A Robin wall in a quartic potential

(a) A particle on x > 0, with ψ′(0) = −(1/2)ψ(0), has H = −d²/dx² + V with V = x⁴/2 − x² + 9x (ħ²/2m = 1). Enclose its lowest energy E₀.
(b) A particle on x > 0, with ψ′(0) = −2ψ(0), has H = −d²/dx² + V with V = x⁴/2 − x² + 9x (ħ²/2m = 1). Enclose its lowest energy E₀.
(c) A particle on x > 0, with ψ′(0) = −3ψ(0), has H = −d²/dx² + V with V = x⁴/2 − x² + 9x (ħ²/2m = 1). Enclose its lowest energy E₀.

Bounds are rounded outwards (lower ones down, upper ones up). Gaps and percentages come from the rounded numbers as printed.

(a) The energy is ∫(ψ′² + Vψ²) − (1/2)ψ(0)². Completing the square with any W gives ∫((ψ′ + Wψ)² + Uψ²), with U = V + W′ − W², plus a boundary term. The boundary term is (W(0) − 1/2)ψ(0)², so W(0) = 1/2 gives E₀ ≥ inf U.

For W = 1/2, U = x⁴/2 − x² + 9x − 1/4, and
  U + 1/4 = x⁴/2 − x² + 9x = x(x − 2)²(x/2 + 2) + 5x² + x ≥ 0
so E₀ ≥ −1/4 = −0.25.

With W = 1/2 + ax, inf U is largest near a = 2.11. For W = 1/2 + 2x, U = x⁴/2 − x² + 9x + 2 − (4x² + 2x + 1/4), and
  U − 7/4 = x⁴/2 − 5x² + 7x = x(x − 2)²(x/2 + 7/4) + x³/4 ≥ 0
so E₀ ≥ 7/4 = 1.75.

With W = 1/2 + ax + bx², inf U is largest near a = 2.91 and b = −0.707. For W = 1/2 + 29x/10 − 7x²/10, U = x⁴/2 − x² + 9x + 29/10 − 7x/5 − (49x⁴/100 − 203x³/50 + 771x²/100 + 29x/10 + 1/4), and
  U − 53/20 = x⁴/100 + 203x³/50 − 871x²/100 + 47x/10 = x(x − 1)²(x/100 + 208/75) + (98/75)x(x − 17/14)² ≥ 0
so E₀ ≥ 53/20 = 2.65.

Upper bound. In this form of the energy a trial state needs no condition at 0. Take ψ = (1 + 3x)φ with φ = e^(−3x), so that ψ′/φ = −9x. Averaging over the normalized φ², ⟨xⁿ⁺¹⟩/⟨xⁿ⟩ = (n + 1)/6, so ⟨x⟩ = 1/6, ⟨x²⟩ = 1/18, ⟨x³⟩ = 1/36, ⟨x⁴⟩ = 1/54, ⟨x⁵⟩ = 5/324 and ⟨x⁶⟩ = 5/324. Then
  norm = ⟨9x² + 6x + 1⟩ = 1/2 + 1 + 1 = 5/2
  kinetic = ⟨81x²⟩ = 9/2
  potential = ⟨9x⁶/2 + 3x⁵ − 17x⁴/2 + 75x³ + 53x² + 9x⟩ = 5/72 + 5/108 − 17/108 + 25/12 + 53/18 + 3/2 = 467/72
Also ψ(0)²/∫φ² = 6, so E₀ ≤ (9/2 + 467/72 − 3)/(5/2) = 115/36 < 3.195.

So 2.650 ≤ E₀ ≤ 3.195, a gap of 16% of the height above the sum of min V and the bare contact level (3.41). Numerically (uncertified) E₀ ≈ 3.1550. On the same scale the lower bounds −0.250, 1.750 and 2.650 miss it by 100%, 41% and 15%, and the upper by 1.2%.

(b) The energy is ∫(ψ′² + Vψ²) − 2ψ(0)². The boundary term is (W(0) − 2)ψ(0)², so W(0) = 2 gives E₀ ≥ inf U.

For W = 2, U = x⁴/2 − x² + 9x − 4, and
  U + 4 = x⁴/2 − x² + 9x = x(x − 2)²(x/2 + 2) + 5x² + x ≥ 0
so E₀ ≥ −4.

With W = 2 + ax, inf U is largest near a = 1.48. For W = 2 + 23x/16, U = x⁴/2 − x² + 9x + 23/16 − (529x²/256 + 23x/4 + 4), and
  U + 41/16 = x⁴/2 − 785x²/256 + 13x/4 = x(x − 3/2)²(x/2 + 13/9) + x³/18 + 109x²/768 ≥ 0
so E₀ ≥ −41/16 = −2.5625.

With W = 2 + ax + bx², inf U is largest near a = 1.84 and b = −0.638. For W = 2 + 46x/25 − 13x²/20, U = x⁴/2 − x² + 9x + 46/25 − 13x/10 − (169x⁴/400 − 299x³/125 + 491x²/625 + 184x/25 + 4), and
  U + 54/25 = (622728/265625)x(x − 425/1116)² + 31x⁴/400 + 12647x³/265625 ≥ 0
so E₀ ≥ −54/25 = −2.16.

Upper bound. Take ψ = (1 + 15x/8)φ with φ = e^(−15x/4), so that ψ′/φ = −225x/32 − 15/8. Averaging over the normalized φ², ⟨xⁿ⁺¹⟩/⟨xⁿ⟩ = 2(n + 1)/15, so ⟨x⟩ = 2/15, ⟨x²⟩ = 8/225, ⟨x³⟩ = 16/1125, ⟨x⁴⟩ = 128/16875, ⟨x⁵⟩ = 256/50625 and ⟨x⁶⟩ = 1024/253125. Then
  norm = ⟨225x²/64 + 15x/4 + 1⟩ = 1/8 + 1/2 + 1 = 13/8
  kinetic = ⟨50625x²/1024 + 3375x/128 + 225/64⟩ = 225/128 + 225/64 + 225/64 = 1125/128
  potential = ⟨225x⁶/128 + 15x⁵/8 − 193x⁴/64 + 1785x³/64 + 131x²/4 + 9x⟩ = 8/1125 + 32/3375 − 386/16875 + 119/300 + 262/225 + 6/5 = 185951/67500
Also ψ(0)²/∫φ² = 15/2, so E₀ ≤ (1125/128 + 185951/67500 − 15)/(13/8) < −2.1268.

So −2.1600 ≤ E₀ ≤ −2.1268, a gap of 1.8% of the height above the sum of min V and the bare contact level (1.87). Numerically (uncertified) E₀ ≈ −2.13146. On the same scale the lower bounds −4.0000, −2.5625 and −2.1600 miss it by 100%, 23% and 1.5%, and the upper by 0.25%.

(c) The energy is ∫(ψ′² + Vψ²) − 3ψ(0)². The boundary term is (W(0) − 3)ψ(0)², so W(0) = 3 gives E₀ ≥ inf U.

For W = 3, U = x⁴/2 − x² + 9x − 9, and
  U + 9 = x⁴/2 − x² + 9x = x(x − 2)²(x/2 + 2) + 5x² + x ≥ 0
so E₀ ≥ −9.

With W = 3 + ax, inf U is largest near a = 1.17. For W = 3 + 7x/6, U = x⁴/2 − x² + 9x + 7/6 − (49x²/36 + 7x + 9), and
  U + 47/6 = x⁴/2 − 85x²/36 + 2x = (1/2)x²(x − 4/3)² + (4/3)x(x − 39/32)² + 5x/256 ≥ 0
so E₀ ≥ −47/6 > −7.8334.

Upper bound. Take ψ = (1 + 3x/2)φ with φ = e^(−9x/2), so that ψ′/φ = −27x/4 − 3. Averaging over the normalized φ², ⟨xⁿ⁺¹⟩/⟨xⁿ⟩ = (n + 1)/9, so ⟨x⟩ = 1/9, ⟨x²⟩ = 2/81, ⟨x³⟩ = 2/243, ⟨x⁴⟩ = 8/2187, ⟨x⁵⟩ = 40/19683 and ⟨x⁶⟩ = 80/59049. Then
  norm = ⟨9x²/4 + 3x + 1⟩ = 1/18 + 1/3 + 1 = 25/18
  kinetic = ⟨729x²/16 + 81x/2 + 9⟩ = 9/8 + 9/2 + 9 = 117/8
  potential = ⟨9x⁶/8 + 3x⁵/2 − 7x⁴/4 + 69x³/4 + 26x² + 9x⟩ = 10/6561 + 20/6561 − 14/2187 + 23/162 + 52/81 + 1 = 7795/4374
Also ψ(0)²/∫φ² = 9, so E₀ ≤ (117/8 + 7795/4374 − 27)/(25/18) < −7.6268.

So −7.8334 ≤ E₀ ≤ −7.6268, a gap of 15% of the height above the sum of min V and the bare contact level (1.37). Numerically (uncertified) E₀ ≈ −7.63073. On the same scale the lower bounds −9.0000 and −7.8334 miss it by 100% and 15%, and the upper by 0.29%.